# A lower bound that keeps the on-site repulsion, by freezing one spin at a time: two N–H σ bonds and one unpaired electron of H₂N···H···AlH₂ with H1 1.05 Å from N and 2.25 Å from Al

The reacting complex H₂N···H···AlH₂, with H1 1.05 Å from N and 2.25 Å from Al, in a straight line. Bond lengths in Å: N–H4 1.01. We keep 5 electrons in 5 atom-centred combinations of ROHF/6-31G* orbitals of the doublet, and freeze the other 20. They are 1 = sp(N→H4), 2 = s(H4), 3 = s(H1), 4 = sp(N→H1), 5 = sp(Al). Only the Coulomb integrals (pp|qq) and the larger exchange integrals (pq|pq) are kept, and the mean field of the others is included in h.

H = Σ h_pq E_pq + ½ Σ (pq|rs) (E_pq E_rs − δ_qr E_ps), where E_pq = a†_p↑ a_q↑ + a†_p↓ a_q↓. It is defined by these rounded integrals, in units of 10 millihartree, with h_pq = h_qp and (pq|rs) = (qp|rs) = (rs|pq). Any others are zero.
h11 = −258, h22 = −176, h33 = −192, h44 = −257, h55 = −113, h12 = −43, h13 = −6, h14 = −11, h23 = −8, h24 = −5, h25 = −2, h34 = −43, h35 = −18, h45 = 5
(11|11) = 93, (11|22) = 52, (11|33) = 41, (11|44) = 74, (11|55) = 19, (22|22) = 80, (22|33) = 28, (22|44) = 40, (22|55) = 16, (33|33) = 86, (33|44) = 53, (33|55) = 31, (44|44) = 91, (44|55) = 21, (55|55) = 39
(14|14) = 7

Proved bounds are rounded outwards, gaps and percentages come from the printed bounds, and a number after “at most” is rounded up. Means, estimates and other approximate numbers below are rounded one at a time, so a list of them can miss its exact total in the last digit, and one that shows as zero may just be small.

The aim is to bound the lowest energy E of 5 electrons from below, by an argument whose matrices have only one row for each orbital. Write n1 = E_11, T12 = E_12 + E_21 and so on, and |A|² = A†A.

## A trial state

For an upper bound use a Gutzwiller state ψ. Start from the determinant with these molecular orbitals, given as unnormalized combinations of orbitals 1 to 5:
two electrons in each of (20, 19, 0, 0, −1) and (0, 0, 14, 20, 5)
one up electron in (0, 1, 2, −6, 20)
Expand it in occupations of the original orbitals, and multiply each term by g_p for every doubly occupied p, with g = (1, 0.7, 0.95, 0.7, 0.6).
Summing exactly over its 80 determinants gives, for the occupations and the main hops,
⟨n1⟩ ≈ 1.19, ⟨n2⟩ ≈ 0.81, ⟨n3⟩ ≈ 0.82, ⟨n4⟩ ≈ 1.21, ⟨n5⟩ ≈ 0.97, ⟨T12⟩ ≈ 1.93, ⟨T13⟩ ≈ 0.01, ⟨T14⟩ ≈ 0.01, ⟨T23⟩ ≈ 0.01, ⟨T24⟩ ≈ −0.02, ⟨T34⟩ ≈ 1.85, ⟨T35⟩ ≈ 0.53, ⟨T45⟩ ≈ −0.04
The one-electron part of H has the mean −1199.79 and the repulsion 423.46, both rounded up, so E ≤ −776.33.

## Dropping the fluctuations

Measure the charges from round values near their means, δn = n − (1.2, 0.8, 0.8, 1.2, 1), and let W = ½ Σ (pp|qq) δn_p δn_q, summed over all p and q. Each exchange integral contributes ½ (pq|pq)(T_pq² − n_p − n_q) to H. Centre its square in the same way, and let
X = 3.5 T14²
Then
H − W − X = −593.74 − 14.2 n1 − 3.2 n2 − 12.6 n4 − 7.9 n5 − 43 T12 − 6 T13 − 11 T14 − 8 T23 − 5 T24 − 2 T25 − 43 T34 − 18 T35 + 5 T45
Call the matrix of this one-electron operator F. Its eigenvalues, rounded down and checked exactly, are −66.84, −36.67, −12.1, 33.76 and 43.92. The Coulomb matrix (pp|qq) is positive definite, so dropping W and X and filling the lowest levels gives Onsager's bound, E ≥ −593.74 − 2·66.84 − 2·36.67 − 12.1 = −812.86.

That is about 36.53 below the upper bound, and ⟨W⟩ in ψ accounts for 29.10 of it, because hopping keeps the charges fluctuating:
⟨δn1²⟩ ≈ 0.40, ⟨δn2²⟩ ≈ 0.40, ⟨δn3²⟩ ≈ 0.40, ⟨δn4²⟩ ≈ 0.39, ⟨δn5²⟩ ≈ 0.07

## How much on-site repulsion can be kept

The next argument can handle on-site terms ½ u_p δn_p², so take as much of them out of W as leaves the rest a sum of squares. Then Σ u_p c_p² can't exceed Σ (pp|qq) c_p c_q for any charges c that add up to zero. The tightest limits from moving one charge between two orbitals, along with the tightest for each orbital, are
u1 + u2 ≤ 69, u1 + u4 ≤ 36, u3 + u4 ≤ 71, u3 + u5 ≤ 63
W is smallest on a pattern of charges near c = (−3, 1, −1, 3, 0), which gives the limit 9 u1 + u2 + u3 + 9 u4 ≤ 290.
Each unit of u_p gains about ½ ⟨δn_p²⟩, and the estimates here use unrounded values. Equal values can go up to about 14.4, for an estimated gain of 11.9. By this estimate, it is better to spend where the fluctuation is largest for its coefficient in these limits. Within the limits from every possible c, we maximize a weighted sum of the √(u_p + ū), where ū is the limit for equal values. We try weighting by the fluctuations, and then by how fast each u_p raises the next argument's bound, and keep the u with the higher bound. Tuning numerically gives
u = (6, 45, 32, 11, 19), with an estimated gain of 19.4.
With these values, the rest of W is smallest on a pattern of charges near c = (0, 1, 2, −1, −2), which gives the limit u2 + 4 u3 + u4 + 4 u5 ≤ 263.
The δn add up to zero, so eliminate δn5 from W′ = W − ½ Σ u_p δn_p² and complete the square in each of the others in turn. The weights are about 35, 1.6, 1.3 and 0.38, all positive, so W′ ≥ 0, and dropping it leaves a Hubbard model.

## Freezing one spin at a time

Let z_p = n_p − 1 and s_pσ = 2 a†_pσ a_pσ − 1, which is ±1. Then ½ u_p z_p² = Δ_p (1 + s_p↑ s_p↓), with Δ = u/4. Following Langer and Mattis, give half of this interaction to each spin. The up electrons then move in a potential ±Δ_p that the down electrons set:
K↑ = Σ M_pq (a†_p↑ a_q↑ − ½ δ_pq), with M_pq = f_pq + δ_pq Δ_p s_p↓,
and likewise for K↓. Off the diagonal, f = F. On it, f_pp = F_pp − u_p z̄_p − μ − v_p, where z̄ = z − δn is roughly the mean of z, and μ is a chemical potential, which is tuned, and usually puts zero between the filled and empty eigenvalues of f, or near a half-filled one. The terms v_p z_p are held back to cancel ones that the squares will produce, so v is adjusted to match those, both before and after the squares are rounded. Take
Δ = (1.5, 11.25, 8, 2.75, 4.75)
z̄ = (0.2, −0.2, −0.2, 0.2, 0)
μ = −12
v = (−0.2, 2.7, 1.2, −0.7, 0.3)
Then f has the diagonal (−3.2, 15.1, 17.2, −2.1, 3.8). The constant gains tr F + Σ Δ + ½ Σ u z̄² + μ Σ z, and becomes −593.74 − 37.9 + 28.25 + 1.88 = −601.51. So
H ≥ K↑ + K↓ − 601.51 − 0.2 z1 + 2.7 z2 + 1.2 z3 − 0.7 z4 + 0.3 z5

For two vectors χ and φ, let C = Σ χ_p a_p↑ and B = Σ (Mφ)_p a_p↑. The s_p↓ commute with every a_q↑, so B†B + BB† is just |Mφ|², and the terms with six fermion operators cancel between these two squares:
|wC + B|² + |wC† − B†|² = w² |χ|² + |Mφ|² + w ([C†, B] + [B†, C])
If the χ and φ run over dual bases, the commutators add up to 4K↑. Since s² = 1, |Mφ|² = φ·Qφ + 2 Σ Δ_p φ_p (fφ)_p s_p↓, where Q = f² + Δ². So, dividing by 4w and adding the two spins,
K↑ + K↓ ≥ −Σ (w |χ|² + φ·Qφ/w)/2 − Σ r_p z_p, with r_p = Δ_p Σ φ_p (fφ)_p/w,
where the unlabelled sums run over the basis, and each member has its own w > 0. Call the first sum the cost. The lower triangle of Q, rounded, is
1: 2018
2: −409, 2297
3: 733, 251, 2633
4: 531, 742, −633, 2032
5: 139, 81, −577, 793, 390

## Choosing the basis

The simplest choice makes χ = φ each orbital in turn, with w = √Q_pp. The cost is then about 44.9 + 47.9 + 51.3 + 45.1 + 19.7 = 208.9, which would give about −810.4 if the terms in z still cancelled. That wastes the off-diagonal part of Q. Replacing the basis vector φ⁽ᵏ⁾ by φ⁽ᵏ⁾ − x φ⁽ʲ⁾, and χ⁽ʲ⁾ by χ⁽ʲ⁾ + x χ⁽ᵏ⁾, keeps the bases dual. To second order it is best at x = Q_jk/(w_j (w_j + w_k)), where it gains Q_jk²/(2 w_j w_k (w_j + w_k)). These are the pairs with a Q_jk that is not rounded to zero, or the twelve largest if there are more, worked out from the unrounded Q.

| j, k | x | estimated gain |
| --- | --- | --- |
| 1, 2 | −0.10 | 0.42 |
| 1, 3 | 0.17 | 1.21 |
| 1, 4 | 0.13 | 0.77 |
| 1, 5 | 0.05 | 0.17 |
| 2, 3 | 0.05 | 0.13 |
| 2, 4 | 0.17 | 1.37 |
| 2, 5 | 0.03 | 0.05 |
| 3, 4 | −0.13 | 0.90 |
| 3, 5 | −0.16 | 2.31 |
| 4, 5 | 0.27 | 5.44 |

No basis can bring the cost below the trace of √Q, which is about 190.4. That is reached when Σ w χχᵀ = √Q, so take the χ from completing squares in √Q, which to first order gives the x above. We choose the basis before the last adjustment of v, and so with a Q slightly different from the one shown. The dual vectors φ form a triangular matrix. Round it to one decimal, move entries below its diagonal by 0.1 where that lowers the cost, and drop those that gain almost nothing. The χ are then the exact duals of the φ, and are shown rounded. Each w is near √(φ·Qφ/|χ|²), and each cost (w |χ|² + φ·Qφ/w)/2 is rounded up.

| φ | χ | φ·Qφ | w | cost |
| --- | --- | --- | --- | --- |
| (1, 0, 0, 0, 0) | (1, −0.1, 0.19, 0.142, 0.024) | 2018 | 43 | 46.41 |
| (0.1, 1, 0, 0, 0) | (0, 1, 0.1, 0.18, 0.044) | 2235 | 46 | 48.32 |
| (−0.2, −0.1, 1, 0, 0) | (0, 0, 1, −0.2, −0.16) | 2377 | 47 | 50.33 |
| (−0.2, −0.2, 0.2, 1, 0) | (0, 0, 0, 1, 0.3) | 1436 | 36 | 39.57 |
| (0, 0, 0.1, −0.3, 1) | (0, 0, 0, 0, 1) | 46.3 | 6.8 | 6.81 |

They give r ≈ (−0.22, 2.73, 1.24, −0.73, 0.35). Since |z_p| ≤ 1, what is left of Σ (v_p − r_p) z_p is at least −0.17. Hence
E ≥ −601.51 − 46.41 − 48.32 − 50.33 − 39.57 − 6.81 − 0.17 = −793.12
which closes 54% of the gap between Onsager's bound and the upper bound.

## Where the slack is

The lower bound is at most 16.79 below the upper bound. Evaluating each nonnegative part in ψ shows where that slack lies.

| part | slack |
| --- | --- |
| W′, the repulsion that was dropped | 9.65 |
| X, the exchange squares | 3.36 |
| the squares of the first row | 0.52 |
| the squares of the second row | 0.28 |
| the squares of the third row | 0.61 |
| the squares of the fourth row | 0.52 |
| the squares of the fifth row | 1.61 |
| rounding, and the leftover terms in z | 0.22 |
| rounding of the total and of the rows above | 0.02 |

## Result

So −793.12 ≤ E ≤ −776.33 is proved for this Hamiltonian. The window is 16.79 wide (about 168 millihartree). Diagonalizing in floating point gives E ≈ −776.85, which isn't part of the proof.

# The same method for 5 electrons in 5 orbitals of H₂N···H···AlH₂ with H1 1.24 Å from N and 1.78 Å from Al

The reacting complex H₂N···H···AlH₂, with H1 1.24 Å from N and 1.78 Å from Al, in a straight line. Bond lengths in Å: N–H4 1.01. We keep 5 electrons in 5 atom-centred combinations of ROHF/6-31G* orbitals of the doublet, and freeze the other 20. They are 1 = sp(N→H4), 2 = s(H4), 3 = s(H1), 4 = sp(N→H1), 5 = sp(Al). Only the Coulomb integrals (pp|qq) and the larger exchange integrals (pq|pq) are kept, and the mean field of the others is included in h.

H = Σ h_pq E_pq + ½ Σ (pq|rs) (E_pq E_rs − δ_qr E_ps), where E_pq = a†_p↑ a_q↑ + a†_p↓ a_q↓. It is defined by these rounded integrals, in units of 10 millihartree, with h_pq = h_qp and (pq|rs) = (qp|rs) = (rs|pq). Any others are zero.
h11 = −256, h22 = −177, h33 = −191, h44 = −242, h55 = −116, h12 = −43, h13 = −6, h14 = −8, h23 = −5, h24 = −1, h25 = −3, h34 = −31, h35 = −25, h45 = 3
(11|11) = 94, (11|22) = 53, (11|33) = 37, (11|44) = 71, (11|55) = 20, (22|22) = 80, (22|33) = 27, (22|44) = 40, (22|55) = 17, (33|33) = 87, (33|44) = 46, (33|55) = 36, (44|44) = 80, (44|55) = 23, (55|55) = 39
(14|14) = 7

The aim is to bound the lowest energy E of 5 electrons from below, by an argument whose matrices have only one row for each orbital.

## A trial state

For an upper bound use a Gutzwiller state ψ. Start from the determinant with these molecular orbitals, given as unnormalized combinations of orbitals 1 to 5:
two electrons in each of (50, 45, 1, 1, −2) and (0, −1, 41, 50, 27)
one up electron in (−1, 2, 6, −18, 25)
Expand it in occupations of the original orbitals, and multiply each term by g_p for every doubly occupied p, with g = (1, 0.7, 0.9, 0.65, 0.7).
Summing exactly over its 100 determinants gives, for the occupations and the main hops,
⟨n1⟩ ≈ 1.23, ⟨n2⟩ ≈ 0.77, ⟨n3⟩ ≈ 0.89, ⟨n4⟩ ≈ 1.19, ⟨n5⟩ ≈ 0.92, ⟨T12⟩ ≈ 1.91, ⟨T13⟩ ≈ 0.05, ⟨T14⟩ ≈ 0.07, ⟨T23⟩ ≈ 0.02, ⟨T34⟩ ≈ 1.50, ⟨T35⟩ ≈ 1.19
The one-electron part of H has the mean −1175.349 and the repulsion 422.321, both rounded up, so E ≤ −753.02.

## Dropping the fluctuations

Measure the charges from round values near their means, δn = n − (1.2, 0.8, 0.9, 1.2, 0.9), and let W = ½ Σ (pp|qq) δn_p δn_q, summed over all p and q. Each exchange integral contributes ½ (pq|pq)(T_pq² − n_p − n_q) to H. Centre its square in the same way, and let
X = 3.5(T14 − 0.1)²
Then
H − W − X = −590.385 − 14.8 n1 − 1.8 n2 − 2.6 n3 − 10.2 n4 − 2.8 n5 − 43 T12 − 6 T13 − 7.3 T14 − 5 T23 − T24 − 3 T25 − 31 T34 − 25 T35 + 3 T45
Its eigenvalues, rounded down and checked exactly, are −58.5, −36.98, −8.94, 35.17 and 37.03. The Coulomb matrix (pp|qq) is positive definite, so dropping W and X and filling the lowest levels gives Onsager's bound, E ≥ −590.385 − 2·58.5 − 2·36.98 − 8.94 = −790.285.

That is about 37.27 below the upper bound, and ⟨W⟩ in ψ accounts for 29.98 of it, because hopping keeps the charges fluctuating:
⟨δn1²⟩ ≈ 0.40, ⟨δn2²⟩ ≈ 0.40, ⟨δn3²⟩ ≈ 0.41, ⟨δn4²⟩ ≈ 0.32, ⟨δn5²⟩ ≈ 0.24

## How much on-site repulsion can be kept

The next argument can handle on-site terms ½ u_p δn_p², so take as much of them out of W as leaves the rest a sum of squares. Then Σ u_p c_p² can't exceed Σ (pp|qq) c_p c_q for any charges c that add up to zero. The tightest limits from moving one charge between two orbitals, along with the tightest for each orbital, are
u1 + u2 ≤ 68, u1 + u4 ≤ 32, u3 + u5 ≤ 54, u4 + u5 ≤ 73
W is smallest on a pattern of charges near c = (−4, 1, −1, 4, 0), which gives the limit 16 u1 + u2 + u3 + 16 u4 ≤ 449.
Equal values can go up to about 13.1, for an estimated gain of 11.6. Tuning numerically gives
u = (9, 42, 33, 9, 14), with an estimated gain of 20.1.
With these values, the rest of W is smallest on a pattern of charges near c = (−2, 1, −2, 2, 1), which gives the limit 4 u1 + u2 + 4 u3 + 4 u4 + u5 ≤ 265.
The δn add up to zero, so eliminate δn5 from W′ = W − ½ Σ u_p δn_p² and complete the square in each of the others in turn. The weights are about 35, 2.5, 1.2 and 0.45, all positive, so W′ ≥ 0, and dropping it leaves a Hubbard model.

## Freezing one spin at a time

Take
Δ = (2.25, 10.5, 8.25, 2.25, 3.5)
z̄ = (0.2, −0.2, −0.1, 0.2, −0.1)
μ = −9
v = (−0.6, 2, 0.7, −0.8, 1)
Then f has the diagonal (−7, 13.6, 9, −2.2, 6.6). The constant gains tr F + Σ Δ + ½ Σ u z̄² + μ Σ z, and becomes −590.385 − 32.2 + 26.75 + 1.435 = −594.4. So
H ≥ K↑ + K↓ − 594.4 − 0.6 z1 + 2 z2 + 0.7 z3 − 0.8 z4 + z5

The lower triangle of Q, rounded, is
1: 1992
2: −247, 2179
3: 429, 251, 1796
4: 296, 449, −237, 1034
5: 257, 61, −468, 791, 699

## Choosing the basis

The simplest choice makes χ = φ each orbital in turn, with w = √Q_pp. The cost is then about 44.6 + 46.7 + 42.4 + 32.2 + 26.4 = 192.3, which would give about −786.7 if the terms in z still cancelled. That wastes the off-diagonal part of Q. These are the pairs with a Q_jk that is not rounded to zero, or the twelve largest if there are more, worked out from the unrounded Q.

| j, k | x | estimated gain |
| --- | --- | --- |
| 1, 2 | −0.06 | 0.16 |
| 1, 3 | 0.11 | 0.56 |
| 1, 4 | 0.09 | 0.40 |
| 1, 5 | 0.08 | 0.39 |
| 2, 3 | 0.06 | 0.18 |
| 2, 4 | 0.12 | 0.85 |
| 2, 5 | 0.02 | 0.02 |
| 3, 4 | −0.08 | 0.28 |
| 3, 5 | −0.16 | 1.42 |
| 4, 5 | 0.42 | 6.28 |

No basis can bring the cost below the trace of √Q, which is about 175.0. That is reached when Σ w χχᵀ = √Q, so take the χ from completing squares in √Q, which to first order gives the x above.

| φ | χ | φ·Qφ | w | cost |
| --- | --- | --- | --- | --- |
| (1, 0, 0, 0, 0) | (1, −0.1, 0.09, 0.07, 0.05) | 1992.4 | 44 | 45.21 |
| (0.1, 1, 0, 0, 0) | (0, 1, 0.1, 0.19, 0.02) | 2150 | 45 | 47.44 |
| (−0.1, −0.1, 1, 0, 0) | (0, 0, 1, −0.1, −0.17) | 1696.8 | 40 | 41.99 |
| (−0.1, −0.2, 0.1, 1, 0) | (0, 0, 0, 1, 0.7) | 844.7 | 24 | 35.48 |
| (0, 0.1, 0.1, −0.7, 1) | (0, 0, 0, 0, 1) | 31.7 | 5.6 | 5.64 |

They give r ≈ (−0.584, 1.947, 0.676, −0.787, 1.063). Since |z_p| ≤ 1, what is left of Σ (v_p − r_p) z_p is at least −0.17. Hence
E ≥ −594.4 − 45.21 − 47.44 − 41.99 − 35.48 − 5.64 − 0.17 = −770.33
which closes 54% of the gap between Onsager's bound and the upper bound.

## Where the slack is

The lower bound is at most 17.31 below the upper bound.

| part | slack |
| --- | --- |
| W′, the repulsion that was dropped | 9.90 |
| X, the exchange squares | 3.35 |
| the squares of the first row | 0.43 |
| the squares of the second row | 0.40 |
| the squares of the third row | 0.73 |
| the squares of the fourth row | 0.64 |
| the squares of the fifth row | 1.70 |
| rounding, and the leftover terms in z | 0.17 |
| rounding of the total and of the rows above | −0.01 |

## Result

So −770.33 ≤ E ≤ −753.02 is proved for this Hamiltonian. The window is 17.31 wide (about 173 millihartree). Diagonalizing in floating point gives E ≈ −753.66, which isn't part of the proof.

# The same method for 5 electrons in 5 orbitals of H₂N···H···AlH₂ with H1 1.71 Å from N and 1.60 Å from Al

The reacting complex H₂N···H···AlH₂, with H1 1.71 Å from N and 1.60 Å from Al, in a straight line. Bond lengths in Å: N–H4 1.01. We keep 5 electrons in 5 atom-centred combinations of ROHF/6-31G* orbitals of the doublet, and freeze the other 20. They are 1 = sp(N→H4), 2 = s(H4), 3 = s(H1), 4 = sp(Al→H1), 5 = p(N). Only the Coulomb integrals (pp|qq) and the larger exchange integrals (pq|pq) are kept, and the mean field of the others is included in h.

H = Σ h_pq E_pq + ½ Σ (pq|rs) (E_pq E_rs − δ_qr E_ps), where E_pq = a†_p↑ a_q↑ + a†_p↓ a_q↓. It is defined by these rounded integrals, in units of 10 millihartree, with h_pq = h_qp and (pq|rs) = (qp|rs) = (rs|pq). Any others are zero.
h11 = −239, h22 = −171, h33 = −169, h44 = −109, h55 = −216, h12 = −43, h13 = −1, h14 = −1, h15 = −3, h23 = −2, h24 = −2, h34 = −26, h35 = −12, h45 = 1
(11|11) = 94, (11|22) = 53, (11|33) = 29, (11|44) = 18, (11|55) = 69, (22|22) = 80, (22|33) = 22, (22|44) = 16, (22|55) = 40, (33|33) = 82, (33|44) = 37, (33|55) = 32, (44|44) = 39, (44|55) = 19, (55|55) = 69
(15|15) = 7

The aim is to bound the lowest energy E of 5 electrons from below, by an argument whose matrices have only one row for each orbital.

## A trial state

For an upper bound use a Gutzwiller state ψ. Start from the determinant with these molecular orbitals, given as unnormalized combinations of orbitals 1 to 5:
two electrons in each of (20, 17, 0, 0, 1) and (0, 0, 20, 17, 11)
one up electron in (0, −1, −4, −8, 20)
Expand it in occupations of the original orbitals, and multiply each term by g_p for every doubly occupied p, with g = (0.9, 0.8, 0.85, 0.8, 0.5).
Summing exactly over its 80 determinants gives, for the occupations and the main hops,
⟨n1⟩ ≈ 1.18, ⟨n2⟩ ≈ 0.82, ⟨n3⟩ ≈ 1.08, ⟨n4⟩ ≈ 0.88, ⟨n5⟩ ≈ 1.03, ⟨T12⟩ ≈ 1.94, ⟨T15⟩ ≈ 0.07, ⟨T34⟩ ≈ 1.88, ⟨T35⟩ ≈ 0.53
The one-electron part of H has the mean −1063.599 and the repulsion 372.828, both rounded up, so E ≤ −690.77.

## Dropping the fluctuations

Measure the charges from round values near their means, δn = n − (1.2, 0.8, 1.1, 0.9, 1), and let W = ½ Σ (pp|qq) δn_p δn_q, summed over all p and q. Each exchange integral contributes ½ (pq|pq)(T_pq² − n_p − n_q) to H. Centre its square in the same way, and let
X = 3.5(T15 − 0.1)²
Then
H − W − X = −536.43 − 17.2 n1 − 4.8 n2 − 2.1 n3 + 0.7 n4 − 17.9 n5 − 43 T12 − T13 − T14 − 2.3 T15 − 2 T23 − 2 T24 − 26 T34 − 12 T35 + T45
Its eigenvalues, rounded down and checked exactly, are −54.95, −31.38, −14.69, 27.15 and 32.53. The Coulomb matrix (pp|qq) is positive definite, so dropping W and X and filling the lowest levels gives Onsager's bound, E ≥ −536.43 − 2·54.95 − 2·31.38 − 14.69 = −723.78.

That is about 33.01 below the upper bound, and ⟨W⟩ in ψ accounts for 25.24 of it, because hopping keeps the charges fluctuating:
⟨δn1²⟩ ≈ 0.41, ⟨δn2²⟩ ≈ 0.41, ⟨δn3²⟩ ≈ 0.41, ⟨δn4²⟩ ≈ 0.40, ⟨δn5²⟩ ≈ 0.07

## How much on-site repulsion can be kept

The next argument can handle on-site terms ½ u_p δn_p², so take as much of them out of W as leaves the rest a sum of squares. Then Σ u_p c_p² can't exceed Σ (pp|qq) c_p c_q for any charges c that add up to zero. The tightest limits from moving one charge between two orbitals, along with the tightest for each orbital, are
u1 + u2 ≤ 68, u1 + u5 ≤ 25, u2 + u5 ≤ 69, u3 + u4 ≤ 47
W is smallest on a pattern of charges near c = (−3, 0, 0, −1, 4), which gives the limit 9 u1 + u4 + 16 u5 ≤ 289.
Equal values can go up to about 10.6, for an estimated gain of 9.0. Tuning numerically gives
u = (6, 43, 30, 11, 12), with an estimated gain of 18.8.
With these values, the rest of W is smallest on a pattern of charges near c = (2, −1, 0, 1, −2), which gives the limit 4 u1 + u2 + u4 + 4 u5 ≤ 131.
The δn add up to zero, so eliminate δn5 from W′ = W − ½ Σ u_p δn_p² and complete the square in each of the others in turn. The weights are about 3.5, 6.9, 3.4 and 0.75, all positive, so W′ ≥ 0, and dropping it leaves a Hubbard model.

## Freezing one spin at a time

Take
Δ = (1.5, 10.75, 7.5, 2.75, 3)
z̄ = (0.2, −0.2, 0.1, −0.1, 0)
μ = −14
v = (−0.3, 2.6, 0.2, 0.6, −0.7)
Then f has the diagonal (−4.1, 15.2, 8.7, 15.2, −3.2). The constant gains tr F + Σ Δ + ½ Σ u z̄² + μ Σ z, and becomes −536.43 − 41.3 + 25.5 + 1.185 = −551.045. So
H ≥ K↑ + K↓ − 551.045 − 0.3 z1 + 2.6 z2 + 0.2 z3 + 0.6 z4 − 0.7 z5

The lower triangle of Q, rounded, is
1: 1875
2: −473, 2204
3: 135, 47, 957
4: 99, 34, −628, 921
5: 28, 121, −90, 326, 170

## Choosing the basis

The simplest choice makes χ = φ each orbital in turn, with w = √Q_pp. The cost is then about 43.3 + 46.9 + 30.9 + 30.3 + 13.0 = 164.4, which would give about −715.4 if the terms in z still cancelled. That wastes the off-diagonal part of Q. These are the pairs with a Q_jk that is not rounded to zero, or the twelve largest if there are more, worked out from the unrounded Q.

| j, k | x | estimated gain |
| --- | --- | --- |
| 1, 2 | −0.12 | 0.61 |
| 1, 3 | 0.04 | 0.09 |
| 1, 4 | 0.03 | 0.05 |
| 1, 5 | 0.01 | 0.01 |
| 2, 3 | 0.01 | 0.01 |
| 2, 4 | 0.01 | 0.01 |
| 2, 5 | 0.04 | 0.20 |
| 3, 4 | −0.33 | 3.43 |
| 3, 5 | −0.07 | 0.23 |
| 4, 5 | 0.25 | 3.11 |

No basis can bring the cost below the trace of √Q, which is about 153.1. That is reached when Σ w χχᵀ = √Q, so take the χ from completing squares in √Q, which to first order gives the x above.

| φ | χ | φ·Qφ | w | cost |
| --- | --- | --- | --- | --- |
| (1, 0, 0, 0, 0) | (1, −0.1, 0.1, 0.06, 0.044) | 1875 | 43 | 43.86 |
| (0.1, 1, 0, 0, 0) | (0, 1, 0, 0, 0) | 2127.7 | 46 | 46.13 |
| (−0.1, 0, 1, 0, 0) | (0, 0, 1, −0.4, 0.04) | 948.69 | 29 | 33.2 |
| (−0.1, 0, 0.4, 1, 0) | (0, 0, 0, 1, 0.4) | 559 | 22 | 25.47 |
| (0, 0, −0.2, −0.4, 1) | (0, 0, 0, 0, 1) | 29.4 | 5.4 | 5.43 |

They give r ≈ (−0.275, 2.547, 0.146, 0.588, −0.667). Since |z_p| ≤ 1, what is left of Σ (v_p − r_p) z_p is at least −0.18. Hence
E ≥ −551.045 − 43.86 − 46.13 − 33.2 − 25.47 − 5.43 − 0.18 = −705.315
which closes 56% of the gap between Onsager's bound and the upper bound.

## Where the slack is

The lower bound is at most 14.55 below the upper bound.

| part | slack |
| --- | --- |
| W′, the repulsion that was dropped | 6.49 |
| X, the exchange squares | 3.49 |
| the squares of the first row | 0.47 |
| the squares of the second row | 0.30 |
| the squares of the third row | 0.85 |
| the squares of the fourth row | 0.89 |
| the squares of the fifth row | 1.86 |
| rounding, and the leftover terms in z | 0.18 |
| rounding of the total and of the rows above | 0.02 |

## Result

So, rounding outwards, −705.32 ≤ E ≤ −690.77 is proved for this Hamiltonian. The window is 14.55 wide (about 146 millihartree). Diagonalizing in floating point gives E ≈ −691.19, which isn't part of the proof.